A few dressed operators in place of all of T1 and T2: one C=N bond and one lone pair of aminocarbene

Aminocarbene (CH₃N, SMILES [CH]N). Bond lengths in Å: C–N 1.29. We keep 6 electrons in 5 localized RHF/6-31G* orbitals, and freeze the other 10. Filled in the mean field: 1 = σ(C–N), 2 = π(C–N), 3 = sp(C). Empty: 4 = π*(C–N), 5 = σ*(C–N).

H = Σ h_pq E_pq + ½ Σ (pq|rs)(E_pq E_rs − δ_qr E_ps), where E_pq = a_p†a_q + b_p†b_q, and a and b annihilate up and down electrons. Our bounds are for this finite model, defined by these rounded integrals, with h_pq = h_qp, (pq|rs) = (qp|rs) = (rs|pq) and all others zero. All energies are in millihartree.
h11 = −3807, h22 = −2831, h33 = −2557, h44 = −2520, h55 = −2400, h13 = −96, h15 = 67, h24 = 18, h35 = −152
(11|11) = 837, (11|22) = 588, (11|33) = 436, (11|44) = 525, (11|55) = 716, (22|22) = 571, (22|33) = 340, (22|44) = 444, (22|55) = 530, (33|33) = 639, (33|44) = 507, (33|55) = 486, (44|44) = 557, (44|55) = 544, (55|55) = 686
(12|12) = 71, (13|13) = 18, (14|14) = 21, (15|15) = 156, (23|23) = 10, (24|24) = 101, (25|25) = 27, (34|34) = 63, (35|35) = 39, (45|45) = 40
(11|13) = −6, (11|15) = −64, (11|24) = −37, (11|35) = 55, (22|13) = −7, (22|15) = −88, (22|24) = −93, (22|35) = 39, (33|13) = 23, (33|15) = 85, (33|24) = 86, (33|35) = −9, (44|13) = 9, (44|15) = 47, (44|24) = 50, (44|35) = 11, (55|13) = −2, (55|15) = −15, (55|24) = −7, (55|35) = 33
(12|23) = 5, (12|25) = −18, (12|34) = 23, (12|45) = 41, (13|15) = 20, (13|24) = 13, (13|35) = 16, (14|23) = 9, (14|25) = 21, (14|34) = 15, (14|45) = 14, (15|24) = 96, (15|35) = −14, (23|25) = 7, (23|34) = 23, (23|45) = 8, (24|35) = −12, (25|34) = 8, (25|45) = 1, (34|45) = 23

Can we bound the energy E of the lowest singlet to within 0.07 with a few well-chosen sums of cubic operators? The variational 2-RDM (two-electron reduced density matrix) lower bound, or bootstrap, is a semidefinite program. Its unknowns are the one- and two-body moments (expectation values), and it minimizes ⟨H⟩ under conditions that the true state meets. The moments that it finds, the minimizer, need not be those of any state. They can be taken real, and averaged over spin rotations and the changes of orbitals' signs that leave H unchanged. We start with the sum rules ⟨N⟩ = 6, ⟨E_pq N⟩ = 6⟨E_pq⟩ and ⟨S²⟩ = 0, and with ⟨O†O⟩ ≥ 0 for every O that removes two electrons (the P condition), adds two (Q) or moves one (G). The three-index conditions T1 and T2 are large, so we impose them only on a few chosen operators, such as eigenvectors of their matrices at the current minimizer. Each can give a separate inequality, or a row of a small matrix, which covers their combinations too. At each step we try further conditions, shortlist them by their results, and from that list keep the cheapest that meets the target, or else the cheapest that gains at least three quarters as much as the best.

For orbital 1, say, α1 = a1†a1, β1 = b1†b1, α1′ = 1 − α1, n1 = E11, m1 = 2 − n1, S1 is its spin, and z1 and d1 project on zero and double occupation. A configuration lists the number of electrons in each orbital. The upper bound comes from a trial state, here the lowest singlet eigenvector, at −11127.218. Its main configurations, with their weights rounded down, are 22200 96.5%, 20220 0.97%, 22020 0.92%, 11211 0.70%, 21210 0.32%, 02202 0.27%. Numbers are computed in floating point unless they are called proved. Proved bounds are rounded outwards. Unproved energies and gains can be off by 1 in their last digit, as we round them so that they add up. Working uses the printed numbers, an expectation value given without working uses the unrounded moments, and a 0 may be a small number rounded.

Step 1. P, Q and G give −11128.638, which leaves a gap of 1.420. We show a few of the moments, rounded, in units of 10⁻⁴. We mostly pick ones that differ a lot from the trial state's, or that a test below depends on.
moment | meaning | trial state | minimizer
m1m3 | holes in σ(C–N) times holes in sp(C) | 4 | 41
m1n5 | holes in σ(C–N) times electrons in σ*(C–N) | 192 | 231
m2n4 | holes in π(C–N) times electrons in π*(C–N) | 517 | 587
m3n5 | holes in sp(C) times electrons in σ*(C–N) | 31 | 84
n4n5 | electrons in π*(C–N) times electrons in σ*(C–N) | 91 | 159
E42² | a pair from π(C–N) to π*(C–N) | −1954 | −2038
E51² | a pair from σ(C–N) to σ*(C–N) | −1062 | −1159
Against the trial state, the minimizer changes the terms of H that move no electrons by +2.74. Among the others, it saves most on moving a pair from σ(C–N) to σ*(C–N) (−1.52), then a pair from π(C–N) to π*(C–N) (−0.85), then a pair from sp(C) to σ*(C–N) (−0.75).
With K = n4 + n5 electrons excited, ⟨K(K − 1)⟩/⟨K⟩ would be 1 for double excitations alone. It is 0.98 in the trial state and 1.18 in the minimizer, whose excitations come in larger bunches.

Erdahl's T1 condition is ⟨O†O + OO†⟩ ≥ 0 for any sum O of products of three annihilators. The three-body terms cancel. T2 is like T1, but for products of a creator followed by two annihilators.
We count one eigenvector for each spin multiplet, and mark the quartets with a star. T1's lowest eigenvalues are −23, −16, −15, −11, −8.3, −7.6. T2's lowest eigenvalues are −34, −30, −30, −24, −23, −22. The lowest eigenvector of T2 begins 0.49 a1†a4b2 − 0.37 a5†b4a4 − 0.33 a1†b4a2 − 0.26 a1†b3a1 + 0.22 a5†a5b3. These terms carry 60% of its weight, and on their own give ⟨O†O + OO†⟩ = 694, so the small terms are what makes it negative.

To find the numbered tests, we scan thousands of simple three-index inequalities at the minimizer, and pick a few that it breaks, favouring short ones with a large estimated gain.

(1) This tests the amplitude for moving a pair from π*(C–N) to σ*(C–N) with the T2 operators u = a4†a1a5, v = b4†a1b5 and w = b5†a1b4, writing (u,v) for ⟨u†v + vu†⟩.
(u,u) = ⟨α1α4′α5 + α1′α4α5′⟩ = ⟨α5 + α1′α4 − α1′α5 − α4α5⟩ = 85 + 22 − 72 − 30 = 5
(v,v) = ⟨α1β4′β5 + α1′β4β5′⟩ = ⟨β5 + α1′β4 − α1′β5 − β4β5⟩ = 85 + 34 − 43 − 30 = 46
(w,w) = ⟨α1β4β5′ + α1′β4′β5⟩ = ⟨β4 − α1′β4 + α1′β5 − β4β5⟩ = 267 − 34 + 43 − 30 = 246
(u,v) = ⟨a4†b5†b4a5⟩ = 19
(u,w) = ⟨a5†b5†b4a4⟩ = 33
(v,w) = 0
For O = 6u − 2v − w, (O,O) = 36(5) + 4(46) + 246 − 24(19) − 12(33) + 4(0) = −242, which is impossible. The trial state gives 210.

T2′ extends T2 by letting each of its two squares add its own single annihilators, on any of the same orbitals, to O. Three sets in braces give the orbitals for each of O's three factors. Eigenvectors halfway to the trial state are taken at the mean of its moments and the minimizer's. Hastings's perturbative operators are [T, a_p] for empty p and [T†, a_p] for filled p, where T = ½ Σ (pi|qj) E_pi E_qj/(ε_i + ε_j − ε_p − ε_q), over filled i, j and empty p, q, has the double excitations of first-order perturbation theory, and ε is the diagonal of the Fock matrix.
A condition's cost is its number of Lagrange multipliers: one for an equation or inequality, and r(r + 1)/2 for each spin block with r rows, which makes 1000 for P, Q and G. Its gain is the rise in the bound when we add it and solve again.
To search for good orbitals for a type of condition, we estimate the gains of many choices, solve with up to three of the most promising, and list the best. Other candidates may just take the orbitals of a numbered test. In all we solve with 13 conditions, and list 12.
condition | cost | gain
lowest T2 eigenvector | 1 | 0.119
4 lowest T1 eigenvectors as separate inequalities | 4 | 0.252
4 lowest T2 eigenvectors as separate inequalities | 4 | 0.128
(1) with any coefficients | 6 | 0.057
8 lowest T1 eigenvectors as separate inequalities | 8 | 0.389
4 lowest T1 eigenvectors as one matrix | 10 | 0.275
4 lowest T1 eigenvectors halfway to the trial state as one matrix | 10 | 0.322
4 lowest T2 eigenvectors as one matrix | 10 | 0.132
T1 on {1,3}{1,3}{1,5} | 22 | 0.064
8 lowest T2 eigenvectors as one matrix | 29 | 0.388
T2′ on the commutators [H, a_p] | 120 | 0.000
T2′ on the perturbative operators | 120 | 0.001
We keep the 8 lowest T1 eigenvectors as separate inequalities, and the gap falls to 1.031.

Step 2. The unit is now 10⁻⁵.
moment | meaning | trial state | minimizer
d5 | σ*(C–N) doubly occupied | 359 | 429
n4 | electrons in π*(C–N) | 5026 | 5286
z1 | σ(C–N) empty | 296 | 329
S2·S3 | spin correlation of π(C–N) and sp(C) | 22 | −22
E51² | a pair from σ(C–N) to σ*(C–N) | −10617 | −11262

T1's lowest eigenvalues are −87, −61, −49, −32, −30, −15. T2's lowest eigenvalues are −172, −140, −128, −120, −113*, −109. The lowest eigenvector of T2 begins 0.40 a2†a4b2 + 0.35 a4†b4a2 + 0.34 b4†b4b2 − 0.26 a1†a5b2 − 0.23 a2†b4a2. These terms carry 52% of its weight, and on their own give ⟨O†O + OO†⟩ = 4527.

(2) This tests the amplitude for moving an electron from σ(C–N) to sp(C) with the T2 operators u = b1†a1a2, v = b5†a2a5 and w = b1†a2a3.
(u,u) = ⟨α1β1′α2 + α1′β1α2′⟩ = ⟨β1′ − α1′β1′ + α1′α2′ − β1′α2′⟩ = 705 − 329 + 115 − 282 = 209
(v,v) = ⟨α2α5β5′ + α2′α5′β5⟩ = ⟨α5 − α2′α5 + α2′β5 − α5β5⟩ = 816 − 209 + 300 − 429 = 478
(w,w) = ⟨β1′α2α3 + β1α2′α3′⟩ = ⟨β1′ − β1′α2′ − β1′α3′ + α2′α3′⟩ = 705 − 282 − 38 + 40 = 425
(u,v) = ⟨a1†b5†b1a5⟩ = 324
(u,w) = ⟨−a3†a1β1′ + a3†a1α2′⟩ = −53 + 59 = 6
(v,w) = ⟨−a3†b5†b1a5⟩ = 114
For O = 6u − 4v + w, (O,O) = 36(209) + 16(478) + 425 − 48(324) + 12(6) − 8(114) = −795, which is impossible. The trial state gives 466. Mixing in 795/1261 ≈ 63% of the trial state would repair it, so alone it can close at most that much of the gap.

We solve with 11 conditions, and list 10.
condition | cost | gain
(2) alone | 1 | 0.024
4 lowest T1 eigenvectors as separate inequalities | 4 | 0.128
4 lowest T2 eigenvectors as separate inequalities | 4 | 0.131
4 lowest T1 eigenvectors as one matrix | 10 | 0.137
4 lowest T1 eigenvectors halfway to the trial state as one matrix | 10 | 0.161
4 lowest T2 eigenvectors as one matrix | 10 | 0.172
4 lowest T2 eigenvectors halfway to the trial state as one matrix | 10 | 0.215
T1 on {4}{5}{1,3} | 13 | 0.004
8 lowest T2 eigenvectors as one matrix | 29 | 0.281
4 lowest T1 eigenvectors in one matrix with those kept | 78 | 0.286
We keep the 4 lowest T2 eigenvectors halfway to the trial state as one matrix, and the gap falls to 0.816.

Step 3.
moment | meaning | trial state | minimizer
d4 | π*(C–N) doubly occupied | 1952 | 2050
m2 | holes in π(C–N) | 3180 | 3358
z1 | σ(C–N) empty | 296 | 330
m1m3 | holes in σ(C–N) times holes in sp(C) | 39 | 154
E51² | a pair from σ(C–N) to σ*(C–N) | −10617 | −11352

T1's lowest eigenvalues are −65, −52, −40, −35, −24, −22. T2's lowest eigenvalues are −110, −109, −104, −91, −83, −83.

(3) This tests the spins and occupations of σ(C–N), π(C–N) and σ*(C–N) with the T2 operators u = b1†a1a2, v = b4†a2a4 and w = b5†a2a5.
(u,u) = ⟨α1β1′α2 + α1′β1α2′⟩ = ⟨β1′ − α1′β1′ + α1′α2′ − β1′α2′⟩ = 700 − 330 + 115 − 277 = 208
(v,v) = ⟨α2α4β4′ + α2′α4′β4⟩ = ⟨α4 − α2′α4 + α2′β4 − α4β4⟩ = 2599 − 1634 + 1129 − 2050 = 44
(w,w) = ⟨α2α5β5′ + α2′α5′β5⟩ = ⟨α5 − α2′α5 + α2′β5 − α5β5⟩ = 813 − 203 + 286 − 411 = 485
(u,v) = ⟨a1†b4†b1a4⟩ = −103
(u,w) = ⟨a1†b5†b1a5⟩ = 323
(v,w) = ⟨−a4†b5†b4a5⟩ = −111
For O = 2u + v − w, (O,O) = 4(208) + 44 + 485 + 4(−103) − 4(323) − 2(−111) = −121, which is impossible. The trial state gives 55. So alone it can close at most 121/176 ≈ 69% of the gap.

We solve with 11 conditions, and list 10.
condition | cost | gain
(3) alone | 1 | 0.017
4 lowest T1 eigenvectors as separate inequalities | 4 | 0.134
4 lowest T2 eigenvectors as separate inequalities | 4 | 0.164
4 lowest T1 eigenvectors as one matrix | 10 | 0.143
4 lowest T2 eigenvectors as one matrix | 10 | 0.171
4 lowest T2 eigenvectors halfway to the trial state as one matrix | 10 | 0.190
8 lowest T1 eigenvectors as one matrix | 36 | 0.219
4 lowest T2 eigenvectors in one matrix with those kept | 36 | 0.225
T2 on {1,3}†{3}{2,4} | 46 | 0.001
4 lowest T1 eigenvectors in one matrix with those kept | 78 | 0.206
We keep the 4 lowest T2 eigenvectors halfway to the trial state as one matrix, and the gap falls to 0.626.

Step 4.
moment | meaning | trial state | minimizer
n4 | electrons in π*(C–N) | 5026 | 5196
m1n4 | holes in σ(C–N) times electrons in π*(C–N) | 829 | 871
m1n5 | holes in σ(C–N) times electrons in σ*(C–N) | 1925 | 2094
S1·S3 | spin correlation of σ(C–N) and sp(C) | −11 | 14
E51² | a pair from σ(C–N) to σ*(C–N) | −10617 | −11143
Against the trial state, the minimizer changes the terms of H that move no electrons by +1.30. Among the others, it saves most on moving a pair from σ(C–N) to σ*(C–N) (−0.82), then two electrons from σ(C–N) and π(C–N) to π*(C–N) and σ*(C–N) (−0.37), then a pair from π(C–N) to π*(C–N) (−0.33).

T1's lowest eigenvalues are −44, −42, −33, −24, −16, −13. T2's lowest eigenvalues are −85, −74, −72, −61, −61, −53. The lowest eigenvector of T2 begins 0.42 a3†b3a1 + 0.32 a3†a5b3 − 0.27 a3†a3b1 + 0.27 a3†a5b1 − 0.23 a1†b1a1. These terms carry 48% of its weight, and on their own give ⟨O†O + OO†⟩ = 261.

(4) This tests the amplitude for moving a pair from π*(C–N) to σ*(C–N) with the T1 operators u = a1a5b5, v = a1a4b4 and w = a3a5b5.
(u,u) = ⟨α1α5β5 + α1′α5′β5′⟩ = ⟨α1′ − α1′α5 − α1′β5 + α5β5⟩ = 696 − 684 − 363 + 386 = 35
(v,v) = ⟨α1α4β4 + α1′α4′β4′⟩ = ⟨α1′ − α1′α4 − α1′β4 + α4β4⟩ = 696 − 169 − 266 + 2022 = 2283
(w,w) = ⟨α3α5β5 + α3′α5′β5′⟩ = ⟨α3′ − α3′α5 − α3′β5 + α5β5⟩ = 1055 − 116 − 69 + 386 = 1256
(u,v) = ⟨a5†b5†b4a4⟩ = 315
(u,w) = ⟨−a3†a1 + a3†a1α5 + a3†a1β5⟩ = −167 + 181 + 38 = 52
(v,w) = 0
For O = 20u − 3v − w, (O,O) = 400(35) + 9(2283) + 1256 − 120(315) − 40(52) + 6(0) = −4077, which is impossible. The trial state gives 3822. So alone it can close at most 4077/7899 ≈ 52% of the gap.

condition | cost | gain
(4) alone | 1 | 0.005
4 lowest T1 eigenvectors as separate inequalities | 4 | 0.104
4 lowest T2 eigenvectors as separate inequalities | 4 | 0.089
4 lowest T1 eigenvectors as one matrix | 10 | 0.113
4 lowest T1 eigenvectors halfway to the trial state as one matrix | 10 | 0.126
4 lowest T2 eigenvectors as one matrix | 10 | 0.122
4 lowest T2 eigenvectors halfway to the trial state as one matrix | 10 | 0.159
4 lowest T1 eigenvectors in one matrix with those kept | 78 | 0.139
4 lowest T2 eigenvectors in one matrix with those kept | 78 | 0.196
We keep the 4 lowest T2 eigenvectors halfway to the trial state as one matrix, and the gap falls to 0.467.

Step 5. The unit is now 10⁻⁴.
moment | meaning | trial state | minimizer
n4 | electrons in π*(C–N) | 503 | 512
n4n5 | electrons in π*(C–N) times electrons in σ*(C–N) | 91 | 103
S2·S4 | spin correlation of π(C–N) and π*(C–N) | −76 | −80
E51² | a pair from σ(C–N) to σ*(C–N) | −1062 | −1089
E51E42 | electrons from σ(C–N) to σ*(C–N) and from π(C–N) to π*(C–N) | −1568 | −1608

T1's lowest eigenvalues are −3.5, −2.2, −1.8, −1.4, −1.0, −0.9. T2's lowest eigenvalues are −5.7, −5.7, −4.9, −4.3, −4.1, −3.8.

condition | cost | gain
lowest T2 eigenvector | 1 | 0.054
4 lowest T1 eigenvectors as separate inequalities | 4 | 0.032
4 lowest T2 eigenvectors as separate inequalities | 4 | 0.063
4 lowest T1 eigenvectors as one matrix | 10 | 0.033
4 lowest T1 eigenvectors halfway to the trial state as one matrix | 10 | 0.037
4 lowest T2 eigenvectors as one matrix | 10 | 0.073
T1 on {2,4}{2,4}{3,5} | 39 | 0.003
4 lowest T1 eigenvectors in one matrix with those kept | 78 | 0.045
4 lowest T2 eigenvectors in one matrix with those kept | 136 | 0.126
We keep the 4 lowest T2 eigenvectors in one matrix with those kept, and the gap falls to 0.341.

Step 6.
moment | meaning | trial state | minimizer
m1 | holes in σ(C–N) | 134 | 139
m2 | holes in π(C–N) | 318 | 309
m2n4 | holes in π(C–N) times electrons in π*(C–N) | 517 | 505
E51² | a pair from σ(C–N) to σ*(C–N) | −1062 | −1084
E51E42 | electrons from σ(C–N) to σ*(C–N) and from π(C–N) to π*(C–N) | −1568 | −1606

T1's lowest eigenvalues are −1.2, −0.8, −0.3, −0.3, −0.1. T2's lowest eigenvalues are −2.0, −1.7, −1.7, −1.5, −1.4, −1.3*. The lowest eigenvector of T2 begins 0.36 a3†a4b3 + 0.32 b2†b4b2 + 0.29 b5†b5b4 − 0.26 a3†b4a3 + 0.23 a5†a5b4. These terms carry 44% of its weight, and on their own give ⟨O†O + OO†⟩ = 74.

condition | cost | gain
4 lowest T1 eigenvectors as separate inequalities | 4 | 0.010
4 lowest T2 eigenvectors as separate inequalities | 4 | 0.023
3 lowest T1 eigenvectors halfway to the trial state as one matrix | 6 | 0.010
4 lowest T1 eigenvectors as one matrix | 10 | 0.011
4 lowest T2 eigenvectors as one matrix | 10 | 0.028
8 lowest T2 eigenvectors as one matrix | 24 | 0.034
4 lowest T1 eigenvectors in one matrix with those kept | 78 | 0.013
4 lowest T2 eigenvectors in one matrix with those kept | 210 | 0.045
We keep the 8 lowest T2 eigenvectors as one matrix, and the gap falls to 0.307.

We stop here, at our limit of six steps.

These six additions cost 198, and fall short of the target. Leaving out each addition in turn would lose 0.000, 0.000, 0.000, 0.000, 0.150 and 0.034. For comparison, P, Q and G would leave 0.545 with all of T1 at a cost of 875, or 0.032 with all of T2′ at a cost of 10455.

For the conditions that we kept, the Lagrange multipliers write H as a constant plus terms with nonnegative expectation values (a sum-of-squares certificate, too long to print). Rounding them and the trial state, checking in exact arithmetic and rounding the result outwards proves −11127.525 ≤ E ≤ −11127.217.
Evaluating the certificate in the trial state shows where the remaining gap is, rounded so as to add up: 0.007 in P, 0.033 in Q, 0.180 in G, 0.076 in step 5's addition and 0.011 in step 6's addition. The other conditions have under 0.001 each.